From density inequalities to an energy bound: Ce²⁸⁺

Ce²⁸⁺ (zinc-like cerium) has 30 electrons and a fixed nucleus, with H = Σᵢ(−½∇ᵢ² − 58/rᵢ) + W (continuum, nonrelativistic, atomic units), where W sums 1/rᵢⱼ over 435 pairs. A state with density ρ has kinetic energy T ≥ K∫ρ^(5/3) with K = 2.235 (Lieb–Thirring, with Frank, Hundertmark, Jex and Nam's constant), and ⟨W⟩ ≥ D(ρ) − C∫ρ^(4/3) with C = 1.68 (Lieb–Oxford), where D is the Hartree energy. Use them to bound Ce²⁸⁺'s lowest energy E.

Bounds are rounded outwards (lower ones down, upper ones up). Gaps and percentages come from the printed numbers.

The Hartree–Fock determinant [Ar] 3d¹⁰ 4s² ¹S gives E ≤ −8175. It has T = 8175 against K∫ρ^(5/3) = 6033, and a repulsion 168 below its Hartree energy against the allowance C∫ρ^(4/3) = 363 (ρ spherically averaged). So Lieb–Thirring gives away 2142, or 26% of T, and Lieb–Oxford 195.

Without W, Lieb–Thirring gives E ≥ −1.471 × 58² × 30^(1/3) ≥ −15376, where the exact shells give −58²(2/2 + 8/8 + 18/18 + 2/32) ≥ −10303. To keep W, use D(ρ) ≥ ∫Vρ − D(σ), which drops D(ρ − σ) ≥ 0. Here σ is a sum of Gaussians of charges q and radii a, with the potential V = Σq erf(r/a)/r. Then E ≥ 30μ − D(σ) + ∫min[Kρ^(5/3) − Cρ^(4/3) − (58/r − V + μ)ρ], minimized over ρ at each point. With (q, a) = (0.38, 0.0049), (2.3, 0.023), (8.4, 0.073), (19, 0.2) and μ = −58, E ≥ −12862. That is still 2559 below the bare shells.

Instead, apply Lieb–Thirring only to a share ε of T, just to tame the concave term, and keep the rest exact. As f(ρ) = εKρ^(5/3) − Cρ^(4/3) ≥ −C²ρ/(4εK), that costs about εT + 30C²/(4εK) = 8175ε + 9.47/ε, which suggests ε ≈ 0.034. The full bound is best at ε = 0.033, which leaves 30 electrons in h = −0.4835∇² − 58/r + V − C²/(0.132K), a shift of about 9.57. Then (q, a) = (1.3, 0.015), (6.3, 0.065), (19.1, 0.21), (3.3, 0.43) gives D(σ) ≤ 2094.78 (the unrounded sum of self-energies near 44.9, 244, 693, 10.1 and cross terms near 139, 133, 11.3, 618, 53.9, 149) and, per electron, the lower bounds 1s² −1478.54, 2s² −263.13, 2p⁶ −250.58, 3s² −87.44, 3p⁶ −82.20, 3d¹⁰ −72.66, 4s² −46.23, so E ≥ −6473.96 − 2094.78 ≥ −8569.

A better line under f is a tangent to its convex envelope g, taken at the local value of σ: f(ρ) ≥ g(σ) + g′(σ)(ρ − σ). For ε = 0.045, g = f above ρ = (C/(2εK))³ = 583, where the determinant has about 8.3 electrons. Now h = −0.4775∇² − 58/r + V + g′(σ), with (q, a) = (0.17, 0.0078), (1.3, 0.018), (6.2, 0.067), (19.4, 0.21), (2.9, 0.47). The tables give its terms at a few radii (adding V's parts as rounded), and then its filled levels beside the unscreened ones.

r | σ | V | g′(σ)
0.02 | 15500 | 8 + 57 + 101 + 104 + 7 = 277 | 48.4
0.05 | 2500 | 3 + 26 + 88 + 102 + 7 = 226 | 0.475
0.1 | 704 | 2 + 13 + 60 + 97 + 7 = 179 | −6.66
0.2 | 157 | 0.8 + 6.5 + 31.0 + 79.7 + 6.6 = 124.6 | −7.02
0.5 | 2.92 | 0.3 + 2.6 + 12.4 + 38.8 + 5.0 = 59.1 | −7.02
1 | 0.0542 | 0.2 + 1.3 + 6.2 + 19.4 + 2.9 = 30.0 | −7.02

subshell | electrons | −58²/(1.91n²) | determinant's orbital energy | level ≥
1s | 2 | −1761 | −1458 | −1434.14
2s | 2 | −440 | −260 | −258.82
2p | 6 | −440 | −247 | −248.30
3s | 2 | −196 | −82.3 | −85.14
3p | 6 | −196 | −76.8 | −80.35
3d | 10 | −196 | −67.0 | −71.31
4s | 2 | −110 | −37.6 | −43.98

With D(σ) ≤ 2096.10 (the unrounded sum of self-energies near 1.48, 37.5, 229, 715, 7.14 and cross terms near 12.7, 17.6, 17.7, 1.18, 131, 135, 9.04, 616, 42.7, 123) and ∫[σg′(σ) − g(σ)] ≤ 87.27, E ≥ −6329.16 − 2096.10 − 87.27 ≥ −8513. Other shares, with σ refitted, give:

ε | constant shift: E ≥ | tangent: E ≥ | gain
0.01 | −9037 | −9037 | none
0.02 | −8646 | −8636 | 10
0.09 | −8906 | −8582 | 324
0.2 | −10058 | −8843 | 1215

Evaluating each step in the determinant splits the gap (uncertified):

step | constant, ε = 0.033 | tangent, ε = 0.045
Lieb–Oxford | 195 | 195
Lieb–Thirring on εT | 71 | 96
replacing f by a line | 123 | 42
D(ρ − σ) | 1 | 1
the rest (orbital relaxation, mesh and rounding) | 4 | 4

The pointwise, constant and tangent bounds miss the determinant by 57%, 4.8% and 4.1% of its energy. In the last, Lieb–Oxford causes 58% of the gap. The bound −8513 closes 84% of the bare shells' gap. Onsager's smearing, which needs no share of T, gives the best bound, E ≥ −8332. The pointwise, constant and tangent bounds took 0.4, 0.9 and 5 seconds, but the constant one started from the σ of Onsager's bound, which took 3.